A moment bootstrap for the pair-hopping model on a chain with four-rings and five sites per cell at n = 1

Spin-½ electrons move on an infinite one-dimensional lattice with sites A, B, C, D and E in each cell. Each cell's bonds, with the far end's cell offset in brackets, are of four types:
  α: A–B, A–E
  β: B–C, C–E
  γ: C–D
  δ: A–B(1), E–A(1)
Coordination numbers are 4 for A, 3 for B, C and E, and 1 for D.

  H = Σ_bonds [−t T_ij − W P_ij] + Σ_sites (U/2) q_i²,

with T_ij = Σ_σ (c†_iσ c_jσ + h.c.), q_i = n_i − 1 and P_ij = c†_i↑ c†_i↓ c_j↓ c_j↑ + h.c. Here t = 1, W = 1 and U = −2. There is n = 1 electron per site, and e is the ground-state energy per site. Which families of operators raise the lower bound on e most?

Bounds on e are rounded outwards (lower ones down, upper ones up). Gaps and percentages come from the rounded bounds.

For any operators O_a, the matrix ⟨O_a† O_b⟩ is positive semidefinite. The expectation values (moments) of a ground state averaged over the symmetries of H, particle–hole included, obey this. So the least energy of all symmetric moments that do, and that have the given density, is a lower bound, which a sum of squares certifies. Sites are named by position, so B1 is site B of cell 1. The equations of motion
  [c↑(A1), H] = −[c↑(E0) + c↑(B1) + c↑(E1) + c↑(B2)] − 2(n↓(A1) − ½) c↑(A1) − c†↓(A1) [c↓(E0) c↑(E0) + c↓(B1) c↑(B1) + c↓(E1) c↑(E1) + c↓(B2) c↑(B2)],
  [c↑(B1), H] = −[c↑(A0) + c↑(A1) + c↑(C1)] − 2(n↓(B1) − ½) c↑(B1) − c†↓(B1) [c↓(A0) c↑(A0) + c↓(A1) c↑(A1) + c↓(C1) c↑(C1)],
  [c↑(C0), H] = −[c↑(B0) + c↑(D0) + c↑(E0)] − 2(n↓(C0) − ½) c↑(C0) − c†↓(C0) [c↓(B0) c↑(B0) + c↓(D0) c↑(D0) + c↓(E0) c↑(E0)]
suggest which O to try.

Positive density matrices on single bonds, kept throughout, give e ≥ −4.2464. At that optimum the amplitudes g = ⟨c†_i↑ c_j↑⟩ around site A have Σg² = 4 × 0.4596² ≈ 0.845, above Pauli's limit ⟨n↑⟩(1 − ⟨n↑⟩) = 0.500 × 0.500 ≈ 0.250. Operators are taken from windows: those of radius 0 to 2, counted in bonds, around the sites B0 C0 hold 2, 6 and 11 sites. Taking as O every c_i and c†_i in the largest window gives −3.5822. That optimum has Σg² = 2 × 0.206² + 2 × 0.255² ≈ 0.215. The site is empty, spin up, spin down or doubly occupied with probabilities 0.465, 0.035, 0.035 and 0.465, for which Cauchy–Schwarz allows 0.035(√0.465 + √0.465)² ≈ 0.065, so no state has these moments. Adding b_iσ = (2n_i,−σ − 1)c_iσ gives −3.0940. With windows of radius 0, 1 and 2 this bound is −4.2464, −3.2786 and −3.0940.

Upper bounds come from trial states. Uncorrelated sites, filled at random so as to minimize just the on-site terms, have energy −1. A BCS state (on-site pair amplitudes up to 0.41) gives e ≤ −2.2811. Matrix-product states of bond dimension 16, 40 and 100 give e ≤ −2.2986, −2.3743 and −2.3843. A gap is the distance from a lower bound to −2.3843, relative to the energy −1 + 2.3843 = 1.3843 gained over the uncorrelated sites.

Each round now tries every remaining family and keeps the best. One-site operators fill the window of radius 2, and the others that of radius 1, which has 6 bonds. Here a pair i, j is a bond; a triple i, j, k is any three connected sites; l is two bonds from i; S is the spin. Adjoints and all spin components are included. The 3-site ρ is the density matrix of the sites A0 B0 C0, B0 C0 D0 and A0 E0 B1. A ground state also has ⟨[H, O]⟩ = 0, which is tried for number-conserving O of low degree whose equation needs no new moments. Trials above a size limit were skipped. Each entry is the rise of the rounded lower bound, in percent of the distance 0.7097 from −3.0940 to the upper bound, and 0 stands for anything under 0.05.
family | new moments at first | round 1 | round 2 | round 3 | round 4 | round 5 | round 6
{n_i, n_i², S_i, c†_i c_j} | 146 | 34.9 | 1.1 | 0 | 0.6 | 0.7 | 0.5
{c_i c_i, c_i c_j} | 46 | 33.6 | 0.1 | 3.3 | 0 | 0 | 0
q_i c_j | 93 | 22.2 | 3.6 | 7.3 | kept | kept | kept
S_i c_j | 103 | 4.3 | 3.6 | 1.5 | 1.0 | 1.4 | kept
c†_i c_j c_j | 89 | 36.8 | 14.0 | kept | kept | kept | kept
{c†_i b_j, b†_i b_j} | 143 | 3.0 | 1.1 | 0 | 0 | 0 | 0
S_i b_j | 103 | 5.5 | 3.8 | 0.5 | 0.3 | 0.4 | 0.3
c†_i c_j c_k | 492 | 7.7 | 4.5 | 3.4 | 3.1 | kept | kept
q_i q_j c_k | 379 | 0 | 1.8 | 1.0 | 1.2 | 0.7 | not tried
c_i c_j c_k | 98 | 0 | 0 | 0 | 0.2 | 0.1 | 0
c†_i c_l | 60 | 0 | 0 | 0 | 0 | 0 | 0
3-site ρ | 114 | 49.7 | kept | kept | kept | kept | kept
⟨[H, O]⟩ = 0 | 0 | no equations | 0.4 | 1.1 | 0.4 | 0.3 | 0.4
Once c†_i c_j c_j is in, the gain from q_i c_j grows from 3.6% to 7.3%. Once c†_i c_j c_j is in, the gain from {c_i c_i, c_i c_j} grows from 0.1% to 3.3%. Most of what {n_i, n_i², S_i, c†_i c_j} offered in round 1 is also supplied by 3-site ρ. Most of what {c_i c_i, c_i c_j} offered in round 1 is also supplied by 3-site ρ.

In the ladder each row adds to those above it. The last columns are some uncertified means at one optimum. Sums and limits use their unrounded values.
added | moments | largest matrix | seconds for this solve alone | lower bound | gap | T_ij on α | P_ij on α | T_ij on β | P_ij on β | T_ij on δ | Σg² | its Cauchy–Schwarz limit
bonds only | 28 | 4 | <0.1 | −4.2464 | 135% | 1.838 | 0.697 | 1.838 | 0.697 | 1.838 | 0.845 | 0.211
c_i | 37 | 11 | <0.1 | −3.5822 | 87% | 0.824 | 0.930 | 1.021 | 0.930 | 1.021 | 0.215 | 0.065
b_i | 69 | 22 | <0.1 | −3.0940 | 51% | 0.637 | 0.836 | 0.800 | 0.812 | 0.759 | 0.123 | 0.137
3-site ρ | 183 | 22 | <0.1 | −2.7415 | 26% | 0.630 | 0.518 | 0.889 | 0.590 | 0.817 | 0.133 | 0.150
c†_i c_j c_j | 259 | 34 | <0.1 | −2.6424 | 19% | 0.616 | 0.524 | 0.753 | 0.499 | 0.727 | 0.113 | 0.142
q_i c_j | 359 | 46 | 0.1 | −2.5907 | 15% | 0.647 | 0.492 | 0.674 | 0.405 | 0.733 | 0.119 | 0.156
c†_i c_j c_k | 913 | 94 | 0.9 | −2.5687 | 13% | 0.618 | 0.466 | 0.655 | 0.376 | 0.753 | 0.119 | 0.156
S_i c_j | 1055 | 106 | 1 | −2.5585 | 13% | 0.610 | 0.464 | 0.651 | 0.372 | 0.748 | 0.116 | 0.155
{n_i, n_i², S_i, c†_i c_j} | 1137 | 106 | 1 | −2.5550 | 12% | 0.599 | 0.449 | 0.668 | 0.381 | 0.767 | 0.118 | 0.156
A spin with four neighbours has Σ_j S_i·S_j ≥ −1.5. In the row 'c_i', site A holds a spin with probability 0.070, which allows −0.105, yet the sum is −0.186. The later rows respect this to 0.01 at that site.

From the bound −2.5550 after round 6, leaving out c_i costs 0.1137; c†_i c_j c_j costs 0.0692; b_i costs 0.0352; c†_i c_j c_k costs 0.0236; q_i c_j costs 0.0133; S_i c_j costs 0.0089; 3-site ρ costs 0.0038; {n_i, n_i², S_i, c†_i c_j} costs 0.0035.

The gap 0.1707 of the best bound splits among the terms of H by the difference of their uncertified means:
term | coefficient per site | mean in the bound | in the best trial state | part of the gap
P_ij on α bonds | −0.4 | 0.449 | 0.397 | 0.021
T_ij on β bonds | −0.4 | 0.668 | 0.638 | 0.012
P_ij on β bonds | −0.4 | 0.381 | 0.350 | 0.012
T_ij on δ bonds | −0.4 | 0.767 | 0.652 | 0.046
P_ij on δ bonds | −0.4 | 0.583 | 0.395 | 0.075
Seven smaller terms, not listed, make up 0.005.

Result: −2.5550 ≤ e ≤ −2.3843, a gap of 12%. The best mean-field energy found, −2.2811, is too high by 0.1032 to 0.2739.